Order of two Bloch levels at Γ in a simple cubic lattice with space group P4̄3n

A particle in the infinite continuum has H = −∇² + V, with

V = 0.1 C₁ + 0.1 C₂ + 0.2 C₃ − 0.2 C₄
C₁ = cos(x + y) + cos(x − y) + cyclic
C₂ = cos 2x cos y − cos 2x cos z + cyclic
C₃ = cos 2x cos y cos z + cyclic
C₄ = sin 2x sin y sin z + cyclic

Lengths are in units of a/2π and energies of (2πħ/a)²/2m, for a cube of side a. Reciprocal vectors G = (h, j, l) have integer entries, and |G|² = h² + j² + l².

At Bloch vector k = (0, 0, 0), sector A is even under (x, y, z) → (z + π, y + π, x + π) and (y + π, −x + π, −z + π). Sector B is even under (−z, x, −y), and odd under (−y + π, −x + π, z + π). Bound their lowest levels, E_A and E_B, and Δ = E_B − E_A. “+ cyclic” adds the two images, under x → y → z → x, of all the terms before it in its sum.

Bounds are rounded outwards (lower ones down, upper ones up). Percentages, and bounds on Δ for this V, come from the printed numbers.

Term by term V ≥ −(0.1×6 + 0.1×6 + 0.2×3 + 0.2×3) = −2.4, and subdividing the cell proves V ≥ v = −0.401.

Sector A has symmetrized waves of kinetic energy 0, 2, 4, …, of which 13 are needed.

function | kinetic energy t | mean square
f₁ = 1 | 0 | 1
f₂ = cos(x + y) + cos(x − y) + cyclic | 2 | 3
f₃ = cos 2x + cos 2y + cos 2z | 4 | 3/2
f₄ = cos 2x cos y − cos 2x cos z + cyclic | 5 | 3/2
f₅ = cos 2x cos y cos z + cyclic | 6 | 3/8
f₆ = sin 2x sin y sin z + cyclic | 6 | 3/8
f₇ = cos(2x + 2y) + cos(2x − 2y) + cyclic | 8 | 3
f₈ = cos 3x cos y + cos 3x cos z + cyclic | 10 | 3/2
f₉ = cos 2x cos 2y cos 2z | 12 | 1/8
f₁₀ = sin 2x sin 2y sin 2z | 12 | 1/8
f₁₁ = cos 3x cos 2y − cos 3x cos 2z + cyclic | 13 | 3/2
f₁₂ = cos 3x cos 2y cos z + cos 3x cos y cos 2z + cyclic | 14 | 3/4
f₁₃ = sin 3x sin 2y sin z + sin 3x sin y sin 2z + cyclic | 14 | 3/4

C₁f₁ = f₂
C₂f₁ = f₄
C₃f₁ = f₅
C₄f₁ = f₆
Vf₁ = 0.1 f₂ + 0.1 f₄ + 0.2 f₅ − 0.2 f₆
C₁f₂ = 3 f₁ + 2 f₂ + 2 f₃ + 4 f₅ + (1/2) f₇
C₂f₂ = −(3/2) f₄ + (1/2) f₁₁
C₃f₂ = (1/2) f₂ + (1/2) f₃ + f₅ + (1/2) f₇ + (1/2) f₈ + (3/2) f₉ + (1/2) f₁₂
C₄f₂ = f₆ + (3/2) f₁₀ + (1/2) f₁₃
Vf₂ = 0.3 f₁ + 0.3 f₂ + 0.3 f₃ − 0.15 f₄ + 0.6 f₅ − 0.2 f₆ + 0.15 f₇ + 0.1 f₈ + 0.3 f₉ − 0.3 f₁₀ + 0.05 f₁₁ + 0.1 f₁₂ − 0.1 f₁₃

So f₁ has energy θ = 0, and squared couplings (after normalization) w₂ = 0.1²×3 = 0.03, w₄ = 0.1²×(3/2) = 0.015, w₅ = 0.2²×(3/8) = 0.015 and w₆ = 0.2²×(3/8) = 0.015. Orthogonal to f₁ and f₂, H ≥ t + v ≥ 4 − 0.401 = 3.599. So E = −0.0212 is a lower bound if the Schur complement of H − E on f₁ and f₂ is nonnegative. Each other function lowers that by at most the product of its couplings over t + v − E, which leaves [[a, b], [b, c]], with
a = 0.0212 − 0.015/4.6202 − 0.03/5.6202 ≥ 0.01261
c = 6.9636 − 0.135/3.6202 − 0.03375/4.6202 − 0.15/5.6202 − 0.0675/7.6202 − 0.015/9.6202 − 0.0225/11.6202 − 0.00375/12.6202 − 0.015/13.6202 ≥ 6.87856
|b| = |0.3 + 0.0225/4.6202 − 0.06/5.6202| ≤ 0.2942
As a > 0 and ac ≥ b², E_A ≥ −0.0212. From above, f₁ + u f₂ has energy (0.6 u + 6.9 u²)/(1 + 3 u²), and u = −0.043 gives E_A ≤ −0.0129.

Sector B starts at t = 1, 3, 3, …, of which 14 are needed.

function | t | mean square
g₁ = cos x + cos y + cos z | 1 | 3/2
g₂ = cos x cos y cos z | 3 | 1/8
g₃ = sin x sin y sin z | 3 | 1/8
g₄ = cos 2x cos y + cos 2x cos z + cyclic | 5 | 3/2
g₅ = cos 3x + cos 3y + cos 3z | 9 | 3/2
g₆ = cos 2x cos 2y cos z + cyclic | 9 | 3/8
g₇ = sin 2x sin 2y sin z + cyclic | 9 | 3/8
g₈ = cos 3x cos y − cos 3x cos z + cyclic | 10 | 3/2
g₉ = cos 3x cos y cos z + cyclic | 11 | 3/8
g₁₀ = sin 3x sin y sin z + cyclic | 11 | 3/8
g₁₁ = cos 3x cos 2y + cos 3x cos 2z + cyclic | 13 | 3/2
g₁₂ = cos 3x cos 2y cos z − cos 3x cos y cos 2z + cyclic | 14 | 3/4
g₁₃ = cos 3x cos 2y cos 2z + cyclic | 17 | 3/8
g₁₄ = sin 3x sin 2y sin 2z + cyclic | 17 | 3/8

C₁g₁ = 2 g₁ + 6 g₂ + g₄
C₂g₁ = (1/2) g₈
C₃g₁ = (3/2) g₂ + (1/2) g₄ + g₆ + (1/2) g₉
C₄g₁ = (3/2) g₃ + g₇ + (1/2) g₁₀
Vg₁ = 0.2 g₁ + 0.9 g₂ − 0.3 g₃ + 0.2 g₄ + 0.2 g₆ − 0.2 g₇ + 0.05 g₈ + 0.1 g₉ − 0.1 g₁₀
C₁g₂ = (1/2) g₁ + (1/2) g₄ + (1/2) g₆
C₂g₂ = −(1/4) g₈ + (1/4) g₁₂
C₃g₂ = (1/8) g₁ + (1/8) g₄ + (1/8) g₅ + (1/8) g₆ + (1/8) g₁₁ + (1/8) g₁₃
C₄g₂ = (1/8) g₇ + (1/8) g₁₄
Vg₂ = 0.075 g₁ + 0.075 g₄ + 0.025 g₅ + 0.075 g₆ − 0.025 g₇ − 0.025 g₈ + 0.025 g₁₁ + 0.025 g₁₂ + 0.025 g₁₃ − 0.025 g₁₄

Here θ = 1 + 0.2 = 1.2, and w₂ = 0.9²/12 = 0.0675, w₃ = 0.3²/12 = 0.0075, w₄ = 0.2² = 0.04, w₆ = 0.2²/4 = 0.01, w₇ = 0.2²/4 = 0.01, w₈ = 0.05² = 0.0025, w₉ = 0.1²/4 = 0.0025 and w₁₀ = 0.1²/4 = 0.0025. Keeping g₁ and g₂, with E = 1.1474 below 3 − 0.401:
a = 0.0526 − 0.0075/1.4516 − 0.04/3.4516 − 0.02/7.4516 − 0.0025/8.4516 − 0.005/9.4516 ≥ 0.03233
c = 9263/60000 − 0.005625/3.4516 − 0.0021875/7.4516 − 0.000625/8.4516 − 0.000625/11.4516 − 0.0003125/12.4516 − 0.0003125/15.4516 ≥ 0.15228
|b| = |0.075 − 0.015/3.4516 − 0.005/7.4516 + 0.00125/8.4516| ≤ 0.07014
As a > 0 and ac ≥ b², E_B ≥ 1.1474. From above, g₁ + u g₂ has energy (1.2 + 0.15 u + 0.25 u²)/(1 + (1/12) u²), and u = −0.49 gives E_B ≤ 1.1633.

So far 1.1603 ≤ Δ ≤ 1.1845, which already puts A lower. Now let P project on a sector's n functions of least kinetic energy, listed above or not. Ritz's upper bound ignores the rest. Schur's lower bound keeps the couplings to them, but lowers V to −0.401 among them. Aronszajn's lowers W = V + 0.401 ≥ 0 to WP(PWP)⁻¹PW, and also bounds the second level, which Temple's inequality needs.

sector | n | Ritz (upper) | Schur | Aronszajn | Temple | (upper − best lower)/splitting | time
A | 1 | 0.000 | −0.028 | −0.026 | −0.045 | 2.2% | 4 ms
A | 3 | −0.0130 | −0.0212 | −0.0210 | −0.0316 | 0.68% | 4 ms
A | 7 | −0.020506 | −0.020523 | −0.020523 | −0.020597 | 0.0015% | 4 ms
B | 1 | 1.200 | 1.133 | 1.140 | 1.098 | 5.1% | 4 ms
B | 3 | 1.160 | 1.148 | 1.148 | 1.131 | 1.0% | 4 ms
B | 7 | 1.15071 | 1.14978 | 1.14979 | 1.14610 | 0.079% | 4 ms
B | 16 | 1.1498234 | 1.1498212 | 1.1498212 | 1.1498014 | 0.00019% | 5 ms

Hence 1.1703272 ≤ Δ ≤ 1.1703464, and A is lower. Among all the levels at this k (uncertified), E_A is band 1 and E_B is band 7.

First-order perturbation theory gives Δ = 1.2. Second order gives 0 − 0.03/2 − 0.015/5 − 0.03/6 ≈ −0.023000 for A, which is provably too low, by about 0.21% of |Δ|. For B it gives 1.2 − 0.075/2 − 0.04/4 − 0.02/8 − 0.0025/9 − 0.005/10 ≈ 1.149222, which is provably too low, by about 0.051% of |Δ|.

With λV in place of V, the two unrounded second-order sums predict Δ ≈ 1 + 0.2 λ − 0.02778 λ².

λ | predicted | certified Δ
−1 | 0.772 | [0.776, 0.777]
0.25 | 1.05 | [1.04, 1.05]
0.5 | 1.09 | [1.09, 1.10]
1 | 1.17 | [1.17, 1.18]
2 | 1.29 | [1.28, 1.29]
4 | 1.36 | [1.36, 1.37]